Handy–Bessis bounds for the double well x⁶ − 2x⁴ − 2x²

A particle on the whole line has H = p² + V, with V = x⁶ − 2x⁴ − 2x² and ħ = 2m = 1. V has local minima of −4.27 at x ≈ ±1.31; a local maximum of 0 at x = 0. Bound the lowest level, E₀.

Bounds, including derived ones, are rounded outwards (lower ones down, upper ones up). Widths come from the printed numbers.

The lowest state has no node, so μₜ = ∫xᵗψ dx are the moments of a positive measure. For a test function h, (H − E)h = R with
  R = −h″ + (x⁶ − 2x⁴ − 2x² − E)h.
At E = E₀, ∫Rψ dx = 0. Taking h = xᵗ for even t gives
  μₜ₊₆ − 2μₜ₊₄ − 2μₜ₊₂ − Eμₜ − t(t − 1)μₜ₋₂ = 0
With μ₀ = 1, in terms of E, μ₂ and μ₄,
  μ₆ = E + 2μ₂ + 2μ₄
  μ₈ = 2 + 2E + 4μ₂ + Eμ₂ + 6μ₄
  μ₁₀ = 4 + 6E + 24μ₂ + 2Eμ₂ + 16μ₄ + Eμ₄
  μ₁₂ = 12 + 16E + E² + 56μ₂ + 8Eμ₂ + 74μ₄ + 4Eμ₄
  μ₁₄ = 32 + 102E + 4E² + 272μ₂ + 24Eμ₂ + E²μ₂ + 292μ₄ + 16Eμ₄

Their Hankel matrix must be positive. For instance,
  μ₂μ₆ − μ₄² = Eμ₂ + 2μ₂² + 2μ₂μ₄ − μ₄² ≥ 0
  μ₄μ₈ − μ₆² = −E² − 4Eμ₂ + 2μ₄ − 2Eμ₄ − 4μ₂² − 4μ₂μ₄ + Eμ₂μ₄ + 2μ₄² ≥ 0
Where that fails, some h has R > 0, which the integral above forbids at E₀. At E = −2,
  h = x⁶ − 8x⁴ + 13x² + 18
  h″ = 30x⁴ − 96x² + 26
  R = x¹² − 10x¹⁰ + 27x⁸ + 10x⁶ − 108x⁴ + 86x² + 10
R is positive, with minimum 0.79 at x ≈ ±1.29. As h > 0 too, the local energy E + R/h exceeds E, and E₀ > −2 (Barta).
At E = 0,
  h = x⁸ − 15x⁶ + 70x⁴ − 60x² − 150
  h″ = 56x⁶ − 450x⁴ + 840x² − 120
  R = x¹⁴ − 17x¹² + 98x¹⁰ − 170x⁸ − 226x⁶ + 870x⁴ − 540x² + 120
R is positive, with minimum 25 at x ≈ ±0.620. Here h changes sign at x ≈ ±1.85. Kept only where h < 0, so that hR < 0, the test function is a trial state of energy below E, so E₀ < 0.
The table has the best bounds found as more moments are used, each with an exactly checked h. Diagonalization guides the search for E. The interval's width is relative to the first excitation energy, E₁ − E₀ ≈ 0.846.

moments up to | largest parity block | E₀ | width | seconds
x⁶ | 2 | ≥ −4.29 | — | 0.02
x⁸ | 3 | ≥ −4.29 | — | 0.02
x¹⁰ | 3 | ≥ −4.00 | — | 0.02
x¹² | 4 | [−1.78, 0.80] | 3.0 | 0.02
x¹⁴ | 4 | [−1.76, −0.27] | 1.8 | 0.02
x¹⁶ | 5 | [−1.76, −0.74] | 1.2 | 0.03
x²⁰ | 6 | [−1.09, −0.85] | 0.28 | 0.03
x²⁴ | 7 | [−1.017, −0.982] | 0.041 | 0.04
x²⁸ | 8 | [−1.007, −0.9984] | 0.010 | 0.04
x³² | 9 | [−1.00038, −0.9985] | 0.0022 | 0.06
x⁴⁰ | 11 | [−1.000020, −0.999985] | 4.1×10⁻⁵ | 0.1

Any positive factor may multiply both the measure and the test function, which changes the recursion. With moments up to x²⁰, and factors scaled to the diagonalized state's size:

factor | E₀ | width
exp(−0.1x²) | [−1.06, −0.84] | 0.26
exp(−0.3x²) | [−1.029, −0.88] | 0.18
exp(−0.7x²) | [−1.09, −0.971] | 0.14
exp(−0.04x⁴) | [−1.015, −0.92] | 0.11
exp(−0.1x⁴) | [−1.0050, −0.993] | 0.014
exp(−0.2x⁴) | [−1.00007, −0.99988] | 2.2×10⁻⁴

With the factor exp(−0.2x⁴),
  R = −h″ + 1.6x³h′ + (0.36x⁶ − 2x⁴ + 0.4x² − E)h
  0.36μₜ₊₆ − 2μₜ₊₄ + 0.4(4t + 1)μₜ₊₂ − Eμₜ − t(t − 1)μₜ₋₂ = 0
At E = −1.05,
  h = x⁸ − 30x⁶ + 200x⁴ + 1100x² + 2170
  h′ = 8x⁷ − 180x⁵ + 800x³ + 2200x
  h″ = 56x⁶ − 900x⁴ + 2400x² + 2200
  R = 0.36x¹⁴ − 12.8x¹² + 145.2x¹⁰ − 302.95x⁸ − 146.3x⁶ + 730x⁴ − 377x² + 78.5
R is positive, with minimum 25 at x ≈ ±0.553. Also h > 0, so E₀ > −1.05.
At E = −0.94,
  h = x⁶ − 5x⁴ − 22x² − 46.3
  h′ = 6x⁵ − 20x³ − 44x
  h″ = 30x⁴ − 60x² − 44
  R = 0.36x¹² − 3.8x¹⁰ + 12.08x⁸ − 5.728x⁶ − 21.3x⁴ + 20.8x² + 0.478
R is positive, with minimum 0.48 at x = 0. Here h changes sign at x ≈ ±2.88, so E₀ < −0.94.

moments up to | E₀ with this factor | width | seconds
x⁶ | ≥ −7.72 | — | 0.03
x⁸ | [−1.36, 0.20] | 1.8 | 0.03
x¹⁰ | [−1.11, −0.46] | 0.77 | 0.03
x¹² | [−1.11, −0.957] | 0.18 | 0.04
x¹⁴ | [−1.035, −0.9964] | 0.046 | 0.04
x¹⁶ | [−1.0027, −0.9964] | 0.0074 | 0.04
x²⁰ | [−1.00007, −0.99988] | 2.2×10⁻⁴ | 0.05
x²⁴ | [−1.0000038, −0.9999986] | 6.1×10⁻⁶ | 0.06
x²⁸ | [−1.000000034, −0.99999988] | 1.8×10⁻⁷ | 0.07

Perturbation theory about the oscillator 1.96x², whose lowest state is exp(−0.7x²), multiplies that state by 1 + h₁ + h₂ + …, with
  h₁ = (61587x² + 1575x⁴ − 4900x⁶)/82320
  h₂ = (36426833190x² + 25849425483x⁴ + 371917350x⁶ − 2702591325x⁸ + 324135000x¹⁰ + 168070000x¹²)/94872153600
Its partial sums, of the terms as rounded, compare with the best bounds on E₀ as follows.

order | energy term | sum | (sum − nearer bound)/(E₁ − E₀)
0 and 1 | −1321/13720 ≈ −0.096 | −0.096 | 1.1
2 | ≈ −0.768 | −0.864 | 0.16
3 | ≈ 2.969 | 2.105 | 3.7
4 | ≈ −83.552 | −81.447 | −95

Let E* be the lowest level for odd states. With test functions x exp(−0.2x⁴) h,
  R = −h″ + (1.6x³ − 2x⁻¹)h′ + (0.36x⁶ − 2x⁴ + 2x² − E)h
  0.36μₜ₊₆ − 2μₜ₊₄ + 0.4(4t + 5)μₜ₊₂ − Eμₜ − t(t + 1)μₜ₋₂ = 0
  μ₆ = (25E − 50μ₂ + 50μ₄)/9
  μ₈ = (1350 + 1250E − 2500μ₂ + 225Eμ₂ + 1330μ₄)/81
  μ₁₀ = (67500 + 15250E + 10000μ₂ + 11250Eμ₂ − 28000μ₄ + 2025Eμ₄)/729
At E = −0.18,
  h = x⁸ − 14x⁶ + 51x⁴ + 16x² + 590
  h′ = 8x⁷ − 84x⁵ + 204x³ + 32x
  h″ = 56x⁶ − 420x⁴ + 612x² + 32
  R = 0.36x¹⁴ − 7.04x¹² + 61.16x¹⁰ − 258.46x⁸ + 534.28x⁶ − 499.62x⁴ + 162.88x² + 10.2
R is positive, with minimum 3.8 at x ≈ ±1.00. Also h > 0, so E* > −0.18.
At E = −0.11,
  h = x⁶ − 4.6x⁴ − 5x² − 82
  h′ = 6x⁵ − 18.4x³ − 10x
  h″ = 30x⁴ − 55.2x² − 10
  R = 0.36x¹² − 3.656x¹⁰ + 19x⁸ − 58.05x⁶ + 95.494x⁴ − 72.55x² + 20.98
R is positive, with minimum 1.0 at x ≈ ±0.875. Here h changes sign at x ≈ ±2.64, so E* < −0.11.
Moments up to x²⁸ put E* in [−0.154134, −0.154105], and E* − E₀ in [0.8458658, 0.8458951].